Onsager's lower bound for Db³²⁺

The dubnium ion Db³²⁺ has 73 electrons and a fixed nucleus, with H = Σᵢ(−½∇ᵢ² − 105/rᵢ) + W (continuum, nonrelativistic, atomic units), where W sums 1/rᵢⱼ over 2628 pairs. Bound its lowest energy E by replacing W with a one-electron potential.

Bounds are rounded outwards (lower ones down, upper ones up). Gaps and percentages come from the printed numbers.

The Hartree–Fock determinant [Xe] 4f¹⁴ 5d⁵ ⁶S gives E ≤ −34682. Its repulsion, 10270, is a spherical Hartree energy of 10768 less X = 498 for exchange and self-interaction. Dropping W leaves hydrogenic shells with 2, 8, 18, 32 and 13 electrons, so E ≥ −105²(2/2 + 8/8 + 18/18 + 32/32 + 13/50) ≥ −46967.

Smear each electron into a unit cloud ∝ exp(−|x − xᵢ|²/s²). By Newton's theorem two clouds repel by at most 1/rᵢⱼ, and the 73 clouds minus any screening charge σ have positive Coulomb energy, a square that we drop. If σ is a sum of Gaussians with charges q and radii a,

W ≥ Σᵢu(rᵢ) − D,  u(r) = Σq erf(r/√(a² + s²))/r − 1/(√(2π)s),  D = ΣΣqq′/√(π(a² + a′²)).

The electrons are now independent, so E is at least the sum of the 73 lowest levels of −½∇² − 105/r + u, less D. One Gaussian, with q = 61.4, a = 0.16 and s = 0.043, makes u = 61.4 erf(r/√0.027449)/r − 1/(0.043√(2π)) and D = 61.4²/(0.16√(2π)) ≤ 9399.98. Sturm counts bound the levels from below, per electron: 1s² −5104.99, 2s² −987.58, 2p⁶ −982.50, 3s² −282.73, 3p⁶ −274.42, 3d¹⁰ −256.32, 4s² −115.80, 4p⁶ −110.22, 4d¹⁰ −98.19, 4f¹⁴ −77.36, 5s² −68.32, 5p⁶ −65.76, 5d⁵ −60.54, so E ≥ −26647.08 − 9399.98 ≥ −36048.

Mean radii run from 0.014 to 0.60, so let each electron take, at each r, the allowed s that makes u largest. Each row refits the parameters (the first four rows start from the later ones), and its gap is measured from −34682.

Gaussians in σ | total charge | allowed widths | E ≥ | gap | gap/X | seconds
1 | 61.4 | 0.043 | −36048 | 1366 | 2.74 | 0.6
4 | 73.1 | 0.035 | −35603 | 921 | 1.85 | 0.9
4 | 73 | 0.021, 0.065 | −35314 | 632 | 1.27 | 1
5 | 73.01 | 0.016, 0.037, 0.088 | −35240 | 558 | 1.12 | 1
1 | 60 | all | −35807 | 1125 | 2.26 | 0.4
2 | 68.7 | all | −35225 | 543 | 1.09 | 0.6
3 | 71.5 | all | −35172 | 490 | 0.984 | 2
4 | 72.8 | all | −35163 | 481 | 0.966 | 2
5 | 73 | all | −35162 | 480 | 0.964 | 3

Of the first row's gap, more Gaussians alone remove 33%, free widths alone 18%, and both 65%.

With the single width 0.035, (q, a) = (5.1, 0.042), (14, 0.084), (33.2, 0.21), (20.8, 0.46) gives D ≤ 10218.73 and, per electron, the lower bounds 1s² −5023.45, 2s² −940.10, 2p⁶ −926.44, 3s² −276.20, 3p⁶ −265.52, 3d¹⁰ −241.53, 4s² −105.02, 4p⁶ −99.41, 4d¹⁰ −87.79, 4f¹⁴ −70.90, 5s² −54.84, 5p⁶ −52.29, 5d⁵ −47.30, so E ≥ −25383.48 − 10218.73 ≥ −35603.

The last row's (q, a) = (1.5, 0.013), (5.2, 0.036), (13.2, 0.087), (32.6, 0.21), (20.5, 0.47) gives D ≤ 10578.73 (the unrounded sum of self-energies near 69.0, 300, 799, 2019, 357 and cross terms near 230, 254, 262, 73.8, 823, 898, 255, 2136, 639, 1465). At a few radii, with one term for each Gaussian and the smeared electron's self-energy last, adding the terms as rounded:

r | best s | u(r) | screened charge 105 − ru
0.01 | 0.010 | 92 + 153 + 169 + 175 + 49 − 40 = 598 | 99.0
0.02 | 0.013 | 66 + 140 + 166 + 174 + 49 − 31 = 564 | 93.7
0.05 | 0.021 | 29.9 + 94.7 + 150.6 + 171.1 + 49.0 − 19.0 = 476.3 | 81.2
0.1 | 0.034 | 15.0 + 51.8 + 114.8 + 161.0 + 48.4 − 11.7 = 379.3 | 67.1
0.2 | 0.058 | 7.5 + 26.0 + 65.5 + 131.3 + 46.1 − 6.9 = 269.5 | 51.1
0.5 | 0.15 | 3.00 + 10.40 + 26.40 + 64.80 + 34.78 − 2.66 = 136.72 | 36.6
1 | 0.36 | 1.50 + 5.20 + 13.20 + 32.58 + 20.15 − 1.11 = 71.52 | 33.5

Its lowest levels, beside those of the bare nucleus:

subshell | electrons | −105²/2n² | level ≥ | running sum
1s | 2 | −5513 | −4929.09 | −9858.18
2s | 2 | −1378 | −915.25 | −11688.68
2p | 6 | −1378 | −892.62 | −17044.40
3s | 2 | −613 | −270.09 | −17584.58
3p | 6 | −613 | −258.32 | −19134.50
3d | 10 | −613 | −235.85 | −21493.00
4s | 2 | −345 | −99.63 | −21692.26
4p | 6 | −345 | −93.82 | −22255.18
4d | 10 | −345 | −82.77 | −23082.88
4f | 14 | −345 | −67.23 | −24024.10
5s | 2 | −221 | −47.14 | −24118.38
5p | 6 | −221 | −44.47 | −24385.20
5d | 5 | −221 | −39.52 | −24582.80

So E ≥ −24582.80 − 10578.73 ≥ −35162, and the gap of 480 is 1.4% of the upper bound's size and 4.7% of the repulsion. Deleting each Gaussian in turn, without refitting, costs 66, 362, 1043, 2393 and 380.

Evaluating each step in the determinant splits the gap (uncertified):

source | first row | last row
smearing | 580 | 209
square: clouds about their mean | 359 | 267
square: that mean minus σ | 364 | 1
the rest: orbital relaxation, mesh and rounding | 63 | 3

The hole energy, u minus the potential of σ, stands in for exchange. Per electron:

orbital | ⟨r⟩ | s there | exchange | hole energy | ratio
1s | 0.014 | 0.011 | −37.1 | −57.0 | 1.5
2s | 0.060 | 0.024 | −15.7 | −27.2 | 1.7
2p | 0.050 | 0.021 | −15.7 | −30.2 | 1.9
3s | 0.15 | 0.046 | −8.25 | −14.9 | 1.8
3p | 0.14 | 0.044 | −8.12 | −15.7 | 1.9
3d | 0.12 | 0.039 | −7.99 | −16.6 | 2.1
4s | 0.30 | 0.083 | −4.54 | −8.22 | 1.8
4p | 0.30 | 0.083 | −4.39 | −8.40 | 1.9
4d | 0.29 | 0.080 | −4.12 | −8.52 | 2.1
4f | 0.27 | 0.075 | −3.74 | −8.64 | 2.3
5s | 0.57 | 0.18 | −2.04 | −4.18 | 2.0
5p | 0.58 | 0.18 | −1.84 | −4.14 | 2.3
5d | 0.60 | 0.19 | −1.75 | −4.01 | 2.3

Summed over the determinant's electrons, hole energies overshoot exchange by 40, 110, 145, 144 and 29 in shells n = 1, 2, 3, 4 and 5. The gap is 13 times the 5d orbital's binding energy, 38.3, far too coarse for ionization energies.